Error bounds on the spin population of P in PO

PO has a bond of 1.48 Å, with z pointing from P to O. Ĥ is the Coulomb Hamiltonian of 11 electrons (12 more are frozen) in 8 orbitals: 5σ² 6σ² 2π⁴ 7σ² 3π¹ of Hartree–Fock (ROHF) in cc-pVTZ, and the 2 virtual combinations closest to the STO-3G space. Its rounded integrals define a finite-basis problem, not the continuum one. Energies are in mEh, with totals counted from E(ROHF) = −415.613 Eh. The spin-averaged Fock levels are 5σ −1343 (78% on O), 6σ −732 (53% on P), 2π −551/−518, 7σ −533 (57% on P), 3π −126/123 and 8σ 521 (69% on P). Percentages are uncertified weights of orbitals on atoms and, below, of vectors in excitations i → a of the ROHF determinant (only the largest are listed).

ψ is the lowest of 252 ²B₁ states (in C₂v), and A is the spin population of P, n↑ − n↓ on that atom for the largest S_z. Operators are projected on these states. Atomic orbitals are the valence STO-3G functions, projected on the active orbitals and Löwdin-orthogonalized. Enclose ⟨A⟩ in ψ from the means E, a and standard deviations σ, Δ of Ĥ, A in trial states φ: configuration interaction truncated by excitation rank. A sharp floor under the second level may be used. Bounds are rounded outwards. Widths are taken from the printed bounds; other table entries, intermediate steps and diagnostics use unrounded values.

As an exception, ratios quoted in the text come from the printed numbers. Bounds on sin θ are rounded up, and the worst-case cos θ down.

The one-electron matrix of n↑ has the rounded eigenvalues 0 (×4), 1 (×4). Filling the unrounded ones from either end with 6 up spins and 5 down spins gives A₋ = −2 ≤ A ≤ A₊ = 3. The determinant's Δ² = 0.647² is 66% 2π → 3π, 20% 5σ → 8σ and 11% 7σ → 8σ, and its σ² = 321² is 26% 2π 7σ → 3π 8σ, 23% 2π² → 3π² and 15% 5σ 2π → 3π 8σ. The second ²B₁ level (93% 2π → 3π), rounded down, is β = 154. A verified Cholesky factorization of Ĥ − β plus a rank-one term proves that only ψ lies below it (this step needs the whole matrix, and is not timed below).

Write ψ = φ cos θ + χ sin θ, with χ ⊥ φ. Any admixture of levels above β adds to the spread of φ's energy, so (Temple, Eckart) tan θ ≤ σ/(β − E), which for CISD is 113.6/(154 + 66.1): at worst, sin θ = 0.4587 and cos θ = 0.8885. If B ⪰ 0 has mean b in φ, Cauchy–Schwarz gives ⟨B⟩ ≥ ⟨ψ|B|φ⟩²/b ≥ (b cos θ − Δ sin θ)²/b for a positive bracket (Weinhold). Here a = 0.797 and Δ = 0.7121. For B = A + 2 the bracket is 2.797×0.8885 − 0.7121×0.4587 = 2.158, so ⟨A⟩ ≥ −2 + 2.158²/2.797 ≈ −0.34. For B = 3 − A the bracket is 2.203×0.8885 − 0.7121×0.4587 = 1.631, so ⟨A⟩ ≤ 3 − 1.631²/2.203 ≈ 1.80.

The same steps for each trial state, with the milliseconds taken to find it, give:
φ | dimension | ms | E | σ | a | Δ | sin θ ≤ | lower | upper
ROHF | 1 | <0.1 | 0.0 | 321 | 0.821 | 0.647 | 0.902 | −1.86 | 2.95
CIS | 10 | 0.2 | −0.4 | 321 | 0.843 | 0.639 | 0.901 | −1.85 | 2.94
CISD | 57 | 0.5 | −66.1 | 114 | 0.797 | 0.712 | 0.459 | −0.34 | 1.80
CISDT | 152 | 1 | −69.8 | 55.7 | 0.803 | 0.708 | 0.242 | 0.31 | 1.26
CISDTQ | 234 | 3 | −70.9 | 22.1 | 0.800 | 0.711 | 0.0980 | 0.63 | 0.96

Every interval contains the ROHF value, 0.821, so the direction of the correlation shift is not decided. ⟨A⟩ is positive, as CISDT is the first to prove. The width at CISDTQ is 15 times 0.0213, the distance from ROHF's 0.8208 to the uncertified true 0.7995.

Diagonalization (uncertified) gives E₀ = −71.04 and ⟨A⟩ = 0.7995, and locates the slack. For some of the trial states, the table compares the bound on sin θ that an exact E₀ would allow with the true value, and then shows what the error χ is made of and how much it changes ⟨A⟩:
φ | E − E₀ | Eckart's √((E − E₀)/(β − E₀)) | true sin θ | χ | unsigned cosine of χ and (A − a)φ | linear term, sin 2θ ⟨χ, Aφ⟩ | ⟨A⟩ − a
CISD | 4.9 | 0.15 | 0.052 | 64% triples | 0.046 | 0.0035 | 0.0024
CISDT | 1.2 | 0.073 | 0.024 | 81% quadruples | 0.11 | −0.0036 | −0.0037
CISDTQ | 0.14 | 0.025 | 0.0067 | 91% 5-fold excitations | 0.023 | −0.00022 | −0.00024

At CISDT, the bound on sin θ is 10 times the truth: it allows for an error only 225 above E₀, while the root-mean-square excitation is 2370. For CISDT, (A − a)φ is 97% singles and χ mainly quadruples, and taking the two as parallel overstates the linear term 9.1-fold.

With CISDTQ's sin θ ≤ 0.0980, other observables are bounded too:
observable | range | ROHF | a | Δ | lower | upper
kinetic energy, ½Σp² over the 11 active electrons (in Eh) | [21.88, 30.51] | 24.24 | 24.27 | 1.22 | 24.01 | 24.57
P–O midpoint density, the density of all electrons halfway between those nuclei (in a₀⁻³) | [0.006, 0.305] | 0.291 | 0.287 | 0.0492 | 0.274 | 0.296

Varying P–O, with new orbitals, CISDTQ gives:
P–O | β − E | σ | sin θ ≤ | range | a | Δ | lower | upper
1.30 Å | 310 | 13.3 | 0.0428 | [−2, 3] | 0.78 | 0.697 | 0.71 | 0.85
1.48 Å | 225 | 22.1 | 0.0980 | [−2, 3] | 0.80 | 0.711 | 0.63 | 0.96
1.70 Å | 149 | 34.9 | 0.228 | [−2, 3] | 0.85 | 0.719 | 0.39 | 1.27
2.00 Å | 86 | 41.8 | 0.438 | [−2, 3] | 1.00 | 0.696 | −0.10 | 1.89
2.40 Å | 37 | 8.19 | 0.218 | [−2, 3] | 1.35 | 0.553 | 0.96 | 1.66